Deep tunnelling of CD₃ in 8-methylquinoline

The CD₃ group of 8-methylquinoline (SMILES Cc1cccc2cccnc12) turns about its C–C bond. In cm⁻¹, on 2π-periodic functions,

H = −2.68 d²/dφ² + V, V = 378(1 − cos 3φ)/2 − 13(1 − cos 6φ)/2.

V was fitted to MP2/def2-TZVP energies along a relaxed scan, and F = 2.68 comes from the reduced moment of inertia; the rounded numbers define H.

The ground state, of energy E₀, has period 2π/3. The lowest level whose state gains a phase exp(2πi/3) over that angle lies higher by δ. Bound δ without subtracting two energies. All claims are about this model, not about experiment.

Bounds on E₀, δ and the integrals M and R are rounded outwards (lower ones down, upper ones up), but the tabulated q± and ψ± to the nearest. Ratios, percentages and bounds on δ come from the printed numbers.

Put θ = 3φ, let ψ be the ground state, and write M = ∫ψ² dθ and R = ∫ψ⁻² dθ over one period. Write the other state as fψ, with f(θ + 2π) = exp(2πi/3)f(θ). Then δ = min 24.12∫ψ²|f′|²/∫ψ²|f|². Over any period f changes by √3|f|, so by Cauchy–Schwarz 3|f|² ≤ R∫ψ²|f′|², and δ ≥ 72.36/(MR). Since 4·13 < 378, V rises all the way from θ = 0 to π, and ψ falls. Now try f = 1 + (exp(2πi/3) − 1)t, with t(θ) = R⁻¹∫₀^θ ψ⁻². It has |f|² = 1 − 3t(1 − t), and ψ²t ≤ θ/R up to π, so ∫ψ²|f|² ≥ M − 3π²/R and δ ≤ 72.36/(MR − 3π²).

A rough E₀ is enough. With c = cos θ, exp(1.73c) has local energy 103.8113 − 147.2724c + 85.18875c² ≥ 40.1, which is Barta's lower bound. The state cos^6(θ/2) has ⟨c⟩ = 6/7 and energy 24.12·6²/44 + 378/14 − 13·13/(7·8) ≈ 19.73 + 27.00 − 3.02. So 40.1 ≤ E₀ ≤ 43.8.

Start at the barrier top with ψ = 1, ψ′ = 0, and follow ψ″ = qψ, q = (V − E₀)/24.12, into the well. By Sturm's comparison a larger q makes ψ larger. On 6 steps of 30°, use q₊ = (max V − 40.1)/24.12 or q₋ = (min V − 43.8)/24.12, with values of ψ± at each step's end:

θ | V | q₋ | q₊ | ψ₋ | ψ₊
180° to 150° | 378.0 to 349.4 | 12.67 | 14.01 | 3.30 | 3.62
150° to 120° | 349.4 to 273.8 | 9.534 | 12.82 | 17.4 | 23.7
120° to 90° | 273.8 to 176.0 | 5.481 | 9.687 | 68.1 | 129
90° to 60° | 176.0 to 84.8 | 1.698 | 5.634 | 177 | 514
60° to 30° | 84.8 to 22.1 | −0.9009 | 1.851 | 290 | 1360
30° to 0° | 22.1 to 0.0 | −1.816 | −0.7475 | held | 2300

The first entries are cosh(3.560π/6) and cosh(3.743π/6). ψ₋ is held constant from the step on which it would turn down, since the true ψ keeps rising. Integrating exactly, M ≤ 2∫ψ₊² ≤ 4720000 and R ≤ 2∫ψ₋⁻² ≤ 0.564, which already proves δ ≥ 2.71×10⁻⁵ cm⁻¹. The table refines the steps, and its starred rows use 43.425 ≤ E₀ ≤ 43.427, from 9 plane waves and a Schur complement.

steps | M | R | δ | upper/lower | time
6 | [166000, 4720000] | [0.534, 0.564] | [2.71×10⁻⁵, 0.000817] | 30 | 1 ms
20 | [575000, 1740000] | [0.5361, 0.5435] | [7.65×10⁻⁵, 0.000235] | 3.1 | 2 ms
100 | [846000, 1210000] | [0.5371, 0.5410] | [0.000110, 0.000160] | 1.45 | 7 ms
500 | [913000, 1120000] | [0.5374, 0.5407] | [0.000119, 0.000148] | 1.24 | 30 ms
2500 | [927000, 1110000] | [0.5374, 0.5406] | [0.000120, 0.000146] | 1.22 | 200 ms
2500* | [942600, 949900] | [0.540222, 0.540255] | [0.0001410, 0.0001422] | 1.0085 | 200 ms
20000* | [945750, 946730] | [0.5402353, 0.5402409] | [0.00014147, 0.00014164] | 1.0012 | 1.3 s

At 2500 steps the rough E₀ accounts for 96% of ln(upper/lower). In the end E₀ is known to 0.002 cm⁻¹ and δ to 1.7×10⁻⁷, or 0.12% of itself; subtraction would need both levels to 9 digits (uncertified, it gives 0.00014155). Half a tunnelling period of the CD₃ group in 8-methylquinoline is about 1.2×10⁻⁷ s. Mathieu's deep-well formula 144.72·√(2/π)·s^(3/4)·exp(−4√s), with s = 378/24.12 ≈ 15.6716 and the term −13(1 − cos 6φ)/2 ignored, gives 0.000121, or 0.855 times the lower bound.

Gaps and ratios use the printed bounds unless stated. Intermediate decimals and uncertified values are each rounded from full precision. The final bounds are the row with 20000 steps, and the worked staircase is the first row.